How low can the lattice energy of rigid-ion NaAlF₄ be, over all crystal structures?

Ions are modelled as classical hard spheres with central point charges: Na⁺ of radius 1 Å, Al³⁺ of radius 0.55 Å and F⁻ of radius 1.35 Å. Two ions that don't overlap have the energy Z_i Z_j/r, with r in Å, so the unit is e²/(4πε₀ Å), about 14.4 eV. The radii only define a model, which needn't reproduce a real compound. Bound E₀, the infimum of the Ewald energy per formula unit over all periodic arrangements with the composition NaAlF₄, at any density and with any cell.

Bounds are rounded outwards (lower ones down, upper ones up), and the separate crystals' energies up. Gaps come from the printed bounds, as does the final percentage saved, which is rounded up.

Onsager spreads each charge over its ion's surface. By Newton's theorem no pair energy changes, and the total with the self-energies Z²/(2R) is a nonnegative field energy. So E₀ ≥ −(1/1 + 9/0.55 + 4/1.35)/2 ≈ −(1 + 16.3636 + 2.963)/2 ≥ −10.17. Shells of like sign may overlap, since that only lowers their repulsion. So the cations' shells can grow by δ if the anions' shrink by δ. The best δ solves 1/(1 + δ)² + 9/(0.55 + δ)² = 4/(1.35 − δ)², and δ = 0.6 gives E₀ ≥ −(1/1.6 + 9/1.15 + 4/0.75)/2 ≈ −(0.625 + 7.8261 + 5.3333)/2 ≥ −6.90.

The contact distances are Na–Na 2, Na–Al 1.55, Na–F 2.35, Al–Al 1.1, Al–F 1.9, F–F 2.7, and the radius ratios are 0.74 and 0.41. Each structure type (or its antitype) below has its free parameters tuned within a range and is shrunk until ions touch. Only the nearest shells are listed.
type | F around Na | F around Al | touching, to 0.5% | volume (Å³) | E, at most
TlAlF₄ (c/a = 1.72) | 8 at 3.03, 8 at 3.80 | 6 at 1.91, 16 at 4.27 | Al–F, F–F | 96.1 | −5.290
zircon (c/a = 0.95) | 4 at 2.36, 4 at 3.07 | 4 at 1.90, 4 at 3.60 | Na–F, Al–F | 106 | −4.939
The first is P4/mmm with a = 3.822 and c/a = 1.721, Na at (1/2, 1/2, 1/2), Al at (0, 0, 0), F at (0, 1/2, 0) and (0, 0, 0.29). Separate crystals, NaF (CsCl type, −0.75007) + AlF₃ (ReO₃ type, −4.68994), give −5.440, which is lower.
The TlAlF₄ type lies 1.61 above the better smearing bound. No shells overlap in it, so all of that is field energy.

More generally, replace each pair energy by a smooth h_ij(r) that is no larger beyond contact. If the matrix of Fourier transforms ĥ_ij(k) is positive semidefinite, the sum of h over all pairs and self-pairs is a sum of squares over k, so E₀ ≥ −[h_NaNa(0) + h_AlAl(0) + 4h_FF(0)]/2. A semidefinite program takes h_ij as a Gaussian-smoothed pair energy plus a polynomial in r² times a Gaussian, and interval arithmetic verifies it. Its dual is the relaxed optimum, a set of neighbour shells (uncertified, and counted only above 0.02 neighbours) that no crystal need have. Gaps are relative to the best lattice energy found.
method | F touching Na | F touching Al | h_NaNa(0), h_AlAl(0), h_FF(0) | lower bound | gap | seconds (per Gaussian width)
ionic radii | – | – | 1.000, 16.364, 0.741 | −10.17 | 87% | –
shifted radii | – | – | 0.625, 7.826, 1.333 | −6.90 | 27% | –
degree 3 | 1.66 | 8.71 | 0.485, 5.584, 1.400 | −5.835 | 7.3% | 0.4
degree 7 | 2.4 | 7.9 | 0.4927, 5.6977, 1.3026 | −5.701 | 4.8% | 0.8
degree 15 | 2.48 | 7.81 | 0.4919, 5.6912, 1.2985 | −5.689 | 4.6% | 1.7
degree 23 | 2.49 | 7.81 | 0.4920, 5.6918, 1.2982 | −5.689 | 4.6% | 2.8
So −5.689 ≤ E₀ ≤ −5.440.

nearest shells | relaxed optimum | TlAlF₄ type
Na around Na | 3.28 at 5.34, 3.32 at 6.63 | 4 at 3.82, 4 at 5.40
Al around Na | 2.93 at 3.98, 1.95 at 6.18 | 8 at 4.26, 16 at 6.88
F around Na | 2.49 at 2.35, 7.09 at 4.19 | 8 at 3.03, 8 at 3.80
Al around Al | 9.41 at 3.54, 4.25 at 4.35 | 4 at 3.82, 4 at 5.40
F around Al | 7.81 at 1.90, 26.9 at 3.74 | 6 at 1.91, 16 at 4.27
F around F | 12.2 at 2.70, 12.3 at 4.07 | 6 at 2.70, 0.5 at 2.76
Without the hard cores between like charges, the bound falls to −6.185, and the optimum has F–F pairs at 2.00.

So forming NaAlF₄ from the separate crystals above can save at most 4.6% of their lattice energy.